Casimir bounds for a Heisenberg magnet on a graph of eight sites and nine bonds

Site i has spin sᵢ and spin vector Sᵢ (ħ = 1). Enclose the lowest eigenvalue E₀ of
  (a) H = 3S₁·S₂ − S₂·S₃ − S₂·S₄ + 3S₃·S₅ + S₄·S₅ + S₄·S₆ + S₅·S₇ + 3S₆·S₇ − S₇·S₈, with all spins 3/2
  (b) H = S₁·S₂ + S₂·S₃ + 2S₂·S₄ + S₃·S₅ + S₄·S₅ + S₄·S₆ + 2S₅·S₇ + S₆·S₇ + S₇·S₈, with spin 1/2 on sites 1, 2, 4, 5, 7 and 8; 1 on sites 3 and 6

(a) Giving each term its own lowest eigenvalue, E₀ ≥ −207/4. Larger blocks can do better, and the addition of angular momenta solves some of them.

If the spins of two groups of sites add up to p ≥ q, the scalar product of their spin vectors is at least −q(p + 1). Allowing stars (a site with some of its neighbours), write H as the sum of the left sides in
  −S₂·S₃ ≥ −9/4
  −S₂·S₄ ≥ −9/4
  −S₇·S₈ ≥ −9/4
  3S₁·S₂ ≥ −3·(3/2)·(5/2) = −45/4
  2S₃·S₅ ≥ −2·(3/2)·(5/2) = −15/2
  2S₆·S₇ ≥ −15/2
  S₅·(S₃ + S₄ + S₇) ≥ −(3/2)·(11/2) = −33/4
  S₆·(S₄ + S₇) ≥ −(3/2)·4 = −6
The shared terms add up: 2 + 1 = 3 for S₃·S₅, S₆·S₇. So E₀ ≥ −189/4 = −47.25. Allowing bipartite blocks (two groups with every bond between them) gains nothing.

For an upper bound, take the state with
  S₁ + S₅ (spin 3) and S₂ + S₃ + S₄ (spin 9/2) coupled to spin 3/2 up, with scalar product −33/2 and ⟨S₁ᶻ⟩ = ⟨S₅ᶻ⟩ = −9/10, ⟨S₂ᶻ⟩ = ⟨S₃ᶻ⟩ = ⟨S₄ᶻ⟩ = 11/10
  S₇ + S₈ (spin 3) and S₆ coupled to spin 3/2 up, with scalar product −6 and ⟨S₆ᶻ⟩ = −9/10, ⟨S₇ᶻ⟩ = ⟨S₈ᶻ⟩ = 6/5
In a group of sites at its largest spin p, Sᵢ acts as sᵢ/p times the group's spin, and an inner bond gives sᵢsⱼ. The moments follow from a rule: if spins p and q are coupled to total spin S with Sᶻ = S, the first has the mean z component [S(S+1) + p(p+1) − q(q+1)]/(2S + 2). A bond between separate factors of the state gives ⟨Sᵢᶻ⟩⟨Sⱼᶻ⟩. This gives ⟨H⟩ = 3·(−11/4) − 9/4 − 9/4 + 3·(−11/4) − 11/4 + (11/10)·(−9/10) + (−9/10)·(6/5) + 3·(−3) − 9/4 = −37.07.

Hence −47.25 ≤ E₀ ≤ −37.07, a gap of 27% of the trial energy's depth below the spectrum's mean (at 0).

(b) Term by term, E₀ ≥ −37/4.

Allowing stars, write H as the sum of the left sides in
  S₂·(S₁ + S₃ + S₄) ≥ −(1/2)·3 = −3/2
  S₄·(S₂ + S₆) ≥ −(1/2)·(5/2) = −5/4
  S₅·(S₃ + S₄ + S₇) ≥ −3/2
  S₇·(S₅ + S₆ + S₈) ≥ −3/2
Here 1 + 1 = 2 for S₂·S₄, S₅·S₇. So E₀ ≥ −23/4 = −5.75. Allowing bipartite blocks gains nothing.

For an upper bound, take the state with
  S₂ + S₅ + S₆ + S₈ (spin 5/2) and S₁ + S₃ + S₄ + S₇ (spin 5/2) coupled to spin 0, with scalar product −35/4
This gives ⟨H⟩ = −7/20 − 7/10 + 2·(−7/20) − 7/10 − 7/20 − 7/10 + 2·(−7/20) − 7/10 − 7/20 = −21/4 = −5.25.

Hence −5.75 ≤ E₀ ≤ −5.25, a gap of 9.5% of the trial energy's depth below the spectrum's mean (at 0). Numerically (uncertified) E₀ ≈ −5.5760, so the upper bound has 65% of the slack.